Effective mass along ∇x from the ground state's density, in a hexagonal lattice with plane group p3m1

In the infinite continuum, H = −∇² + (∇²√ρ)/√ρ has ground state √ρ, where

ρ = 1 + 0.5 C₁ + 0.35 C₂ + 0.25 C₃
C₁ = cos x + cos y + cos(x − y)
C₂ = cos(2x − y) + cos(x − 2y) + cos(x + y)
C₃ = sin 2x − sin 2y − sin(2x − 2y)

The coordinates are the phases of the reciprocal basis vectors, in which ∇² = ∂x² + ∂x∂y + ∂y². For small k along ∇x the lowest band is φ|k|². Bound φ = m/m*, which is also a mean-field condensate's superfluid fraction at this density.

Bounds and percentage ranges are rounded outwards (lower limits down, upper ones up). Percentages come from the printed numbers.

For periodic u, the state √ρ exp(iκ(x + u)) has energy κ²J, where J = ⟨ρ|∇(x + u)|²⟩ is a mean over the cell. The best u is exact to order κ², so φ = min J. Subdividing the cell proves 0.12 ≤ ρ ≤ 3.56, so φ ≥ 0.12. By Cauchy–Schwarz, any conserved current also gives a lower bound. A uniform one gives φ ≥ 1/⟨1/ρ⟩ ≥ 0.50. At fixed x, ρ averages to 1 + 0.5 cos x + 0.25 sin 2x, so the best u(x) gives the harmonic mean of that, φ ≤ 0.82.

Any u has a residual r = ∇·ρ∇(x + u), and correcting it would lower J by exactly ⟨r (−∇·ρ∇)⁻¹ r⟩. Replacing ρ there by its extremes puts the minimum between J − R/0.12 and J − R/3.56, where R = ⟨r (−∇²)⁻¹ r⟩. These 24 waves are needed, with −∇²f = tf:

wave | t | mean square
f₁ = sin x | 1 | 1/2
f₂ = sin y + sin(x − y) | 1 | 1
f₃ = sin(2x − y) + sin(x + y) | 3 | 1
f₄ = cos 2x | 4 | 1/2
f₅ = cos 2y + cos(2x − 2y) | 4 | 1
f₆ = cos x | 1 | 1/2
f₇ = cos y + cos(x − y) | 1 | 1
f₈ = cos(2x − y) + cos(x + y) | 3 | 1
f₉ = sin 2x | 4 | 1/2
f₁₀ = sin 2y + sin(2x − 2y) | 4 | 1
f₁₁ = cos(3x − y) + cos(2x + y) | 7 | 1
f₁₂ = sin(3x − y) + sin(2x + y) | 7 | 1
f₁₃ = cos(3x − 2y) + cos(x + 2y) | 7 | 1
f₁₄ = sin(3x − 2y) + sin(x + 2y) | 7 | 1
f₁₅ = cos(2x − 3y) + cos(x − 3y) | 7 | 1
f₁₆ = sin(2x − 3y) − sin(x − 3y) | 7 | 1
f₁₇ = cos 3x | 9 | 1/2
f₁₈ = sin 3x | 9 | 1/2
f₁₉ = cos 3y + cos(3x − 3y) | 9 | 1
f₂₀ = sin 3y + sin(3x − 3y) | 9 | 1
f₂₁ = sin(4x − 2y) + sin(2x + 2y) | 12 | 1
f₂₂ = cos(4x − y) + cos(3x + y) | 13 | 1
f₂₃ = cos(4x − 3y) + cos(x + 3y) | 13 | 1
f₂₄ = sin 4x | 16 | 1/2

∇x·∇C₁ = −f₁ − 0.5 f₂, ∇x·∇C₂ = −1.5 f₃ and ∇x·∇C₃ = 2 f₄ − f₅. So u = 0 has r = −0.5 f₁ − 0.25 f₂ − 0.525 f₃ + 0.5 f₄ − 0.25 f₅ and R = 0.5²×(1/2)/1 + 0.25²×1/1 + 0.525²×1/3 + 0.5²×(1/2)/4 + 0.25²×1/4 ≈ 0.3263, giving −1.72 ≤ φ ≤ 0.91, which gains nothing from below. Next vary u in f₁, f₂, f₃ and f₄.

−∇·(C₁∇f₁) = (1/4) f₂ + (3/4) f₃ + f₉
−∇·(C₂∇f₁) = (1/4) f₂ + (1/2) f₁₀ + (5/4) f₁₂
−∇·(C₃∇f₁) = −(1/2) f₆ + f₁₃ − (3/2) f₁₇
−∇·(C₁∇f₂) = (1/2) f₁ − (1/4) f₂ + (3/4) f₃ + f₁₀
−∇·(C₂∇f₂) = (1/2) f₁ − (1/4) f₂ + f₉ − (1/2) f₁₀ + (5/4) f₁₄ + (5/4) f₁₆
−∇·(C₃∇f₂) = (1/2) f₇ − f₁₁ − f₁₅ + (3/2) f₁₉
−∇·(C₁∇f₃) = (3/2) f₁ + (3/4) f₂ + 3 f₉ + (3/2) f₁₀ + (9/4) f₁₂ + (9/4) f₁₄
−∇·(C₂∇f₃) = (3/4) f₃ + (9/2) f₁₈ + (9/4) f₂₀ + 3 f₂₁
−∇·(C₃∇f₃) = (3/2) f₁₁ − (3/2) f₁₅ − 3 f₂₂ + 3 f₂₃
−∇·(C₁∇f₄) = f₆ + (3/2) f₈ + (5/2) f₁₁ + 3 f₁₇
−∇·(C₂∇f₄) = (1/2) f₇ + 2 f₁₃ + (7/2) f₂₂
−∇·(C₃∇f₄) = f₁₀ − 3 f₂₁ + 4 f₂₄

With coefficients c₁, c₂, c₃ and c₄, J = 1 + 0.5 c₁ + 0.5 c₂ + 1.05 c₃ − 0.5 c₄ + 0.5 c₁² + 0.425 c₁c₂ + 0.75 c₁c₃ + 0.7875 c₂² + 0.75 c₂c₃ + 3.2625 c₃² + 2 c₄². Near its minimum, u = −0.35 f₁ − 0.18 f₂ − 0.1 f₃ + 0.12 f₄ has J ≈ 0.785 and
r = 0.0015 f₁ + 0.003625 f₂ + 0.02 f₄ − 0.25 f₅ − 0.10375 f₆ + 0.0015 f₇ − 0.09 f₈ + 0.388 f₉ + 0.16475 f₁₀ − 0.1575 f₁₁ + 0.265625 f₁₂ + 0.0035 f₁₃ + 0.19125 f₁₄ − 0.0825 f₁₅ + 0.07875 f₁₆ − 0.31125 f₁₇ + 0.1575 f₁₈ + 0.0675 f₁₉ + 0.07875 f₂₀ + 0.195 f₂₁ − 0.222 f₂₂ + 0.075 f₂₃ − 0.12 f₂₄.
Then R ≈ 0.0859 (its largest parts being 22% from f₉, 18% from f₅ and 12% from f₁₂), so 0.06 ≤ φ ≤ 0.77. The best u has the symmetry of ∇x·∇ρ, and all such waves up to a cutoff give:

symmetrized waves in u | J ≤ | φ ≥ | φ ≤ | width/(1 − φ) | time
11 with t ≤ 4 | 0.74 | 0.46 | 0.73 | 85% | 1 ms
30 with t ≤ 13 | 0.701 | 0.605 | 0.698 | 29% | 0.9 ms
69 with t ≤ 36 | 0.687 | 0.667 | 0.686 | 6.0% | 1 ms
155 with t ≤ 79 | 0.6831 | 0.6801 | 0.6830 | 0.91% | 2 ms
343 with t ≤ 181 | 0.68253 | 0.68234 | 0.68253 | 0.060% | 9 ms

So 1.46513 ≤ m*/m ≤ 1.46555. Second order in ρ − 1 gives 1 − 0.3263, which is provably too low, by 2.7% to 2.8% of 1 − φ.

Changing the modulation gives:

ρ | second order | certified φ
1 + 0.25 C₁ + 0.175 C₂ + 0.125 C₃ | 0.918 | [0.927, 0.928]
1 + 0.5 C₁ + 0.35 C₂ | 0.721 | [0.771, 0.772]